The hyperfine ground state of a donor with 43 nuclei

A spin 1/2, S₁, has H = Σ A S₁·I (model values, MHz) with 1 × ⁷⁵As (I = 3/2, A = 30), 6 × ²⁹Si (I = 1/2, A = 10), 12 × ²⁹Si (I = 1/2, A = 8), 12 × ²⁹Si (I = 1/2, A = 3) and 12 × ²⁹Si (I = 1/2, A = 2). Bound the lowest energy E₀.

Bounds are rounded outwards (lower ones down, upper ones up), term by term in the sums for δ. Errors come from the printed bounds.

E₀ is at least the sum of the minima of H's parts, and for spins a ≤ b a dot product lies between −a(b+1) and ab. Nucleus by nucleus, E₀ ≥ −30×(1/2)×(3/2 + 1) − 6×10×(1/2)×(1/2 + 1) − 12×8×(1/2)×(1/2 + 1) − 12×3×(1/2)×(1/2 + 1) − 12×2×(1/2)×(1/2 + 1) = −199.5.

Call the groups' total spins S₂ to S₆. A star of bonds has no sign problem, so by Perron–Frobenius the ground state has each at its largest size, K = 3/2 for S₂, 6×1/2 = 3 for S₃, 12×1/2 = 6 for S₄, 12×1/2 = 6 for S₅ and 12×1/2 = 6 for S₆. Lieb–Mattis gives its total spin, S = |3/2 + 3 + 6 + 6 + 6 − 1/2| = 22. The collinear state gives E₀ ≤ −(1/2)×(30×3/2 + 10×3 + 8×6 + 3×6 + 2×6) = −76.5, and group by group E₀ ≥ −30×(1/2)×(3/2 + 1) − 10×(1/2)×(3 + 1) − 8×(1/2)×(6 + 1) − 3×(1/2)×(6 + 1) − 2×(1/2)×(6 + 1) = −103.

Slice the couplings into nested layers, each with one coupling to a sum of spins S(…):
  20 S₁·S₂ ≥ −20×(1/2)×(3/2 + 1) = −25
  2 S₁·S(2,3) ≥ −2×(1/2)×(9/2 + 1) = −5.5
  5 S₁·S(2,3,4) ≥ −5×(1/2)×(21/2 + 1) = −28.75
  S₁·S(2,3,4,5) ≥ −1×(1/2)×(33/2 + 1) = −8.75
  2 S₁·S(2…6) ≥ −2×(1/2)×(45/2 + 1) = −23.5
So E₀ ≥ −91.5.

For spin 1/2 and A > 0 the ground state has every group up and the central spin down, mixed with single flip-flops. Its energy is −ΣAK/2 − δ, where the secular equation reads δ = Σ A²K/(2ΣAK + 2δ − A). Here 2ΣAK = 306 and A²K = 30²×3/2 = 1350, 10²×3 = 300, 8²×6 = 384, 3²×6 = 54, 2²×6 = 24. The right side falls with δ, so upper and lower bounds alternate, starting from half the largest A:
  δ ≤ 15 gives δ ≥ 1350/306 + 300/326 + 384/328 + 54/333 + 24/334 ≥ 4.411 + 0.92 + 1.17 + 0.162 + 0.071 = 6.734
  δ ≥ 6.734 gives δ ≤ 1350/289.468 + 300/309.468 + 384/311.468 + 54/316.468 + 24/317.468 ≤ 4.664 + 0.97 + 1.233 + 0.171 + 0.076 = 7.114
  δ ≤ 7.114 gives δ ≥ 1350/290.228 + 300/310.228 + 384/312.228 + 54/317.228 + 24/318.228 ≥ 4.6515 + 0.967 + 1.2298 + 0.1702 + 0.0754 = 7.0939
  δ ≥ 7.0939 gives δ ≤ 1350/290.1878 + 300/310.1878 + 384/312.1878 + 54/317.1878 + 24/318.1878 ≤ 4.6522 + 0.9672 + 1.2301 + 0.1703 + 0.0755 = 7.0953
So E₀ ≥ −(306/4 + 7.0953) = −83.5953, and E₀ ≤ −83.5939.

From above, couple spins of sizes a and b to c (a ⊗ b → c), step by step. In a coupled state Sᵢ acts as gᵢS(X) (projection theorem), with g = 1 at first. Joining X to Y adds the energy G times the product S(X)·S(Y), where G = Σ A gᵢgⱼ over the bonds between them:
  Align S(2,3,4) to 21/2: g = 1/7 for spin 3/2, 2/7 for spin 3 and 4/7 for spin 6.
  Align S(5,6) to 12: g = 1/2.
  S₁ with S(2,3,4), 1/2 ⊗ 21/2 → 10: product (110 − 0.75 − 120.75)/2 = −5.75, G = 30×(1/7) + 10×(2/7) + 8×(4/7) = 82/7, energy −943/14; g scales by (0.75 − 5.75)/110 = −1/22 and 23/22.
  S(1,2,3,4) with S(5,6), 10 ⊗ 12 → 22: product (506 − 110 − 156)/2 = 120, G = 3×(−1/22)×(1/2) + 2×(−1/22)×(1/2) = −5/44, energy −150/11.
So E₀ ≤ −943/14 − 150/11 < −80.993, with S = 22.

Diagonalizing 6 states certifies −83.5950 ≤ E₀ ≤ −83.5949 MHz. Measured from the upper end, and relative to the 7.0949 that it gains below the collinear state, the errors are 1634% for nuclei, 274% for groups, 111% for layers, <0.01% for δ's lower bound on E₀ and 37% for the coupled state. At total Sᶻ = 22, ⟨Sᶻ⟩ ≈ −0.454 for S₁, 1.469 for S₂, 2.994 for S₃, 5.992 for S₄, 5.999 for S₅ and 6.000 for S₆.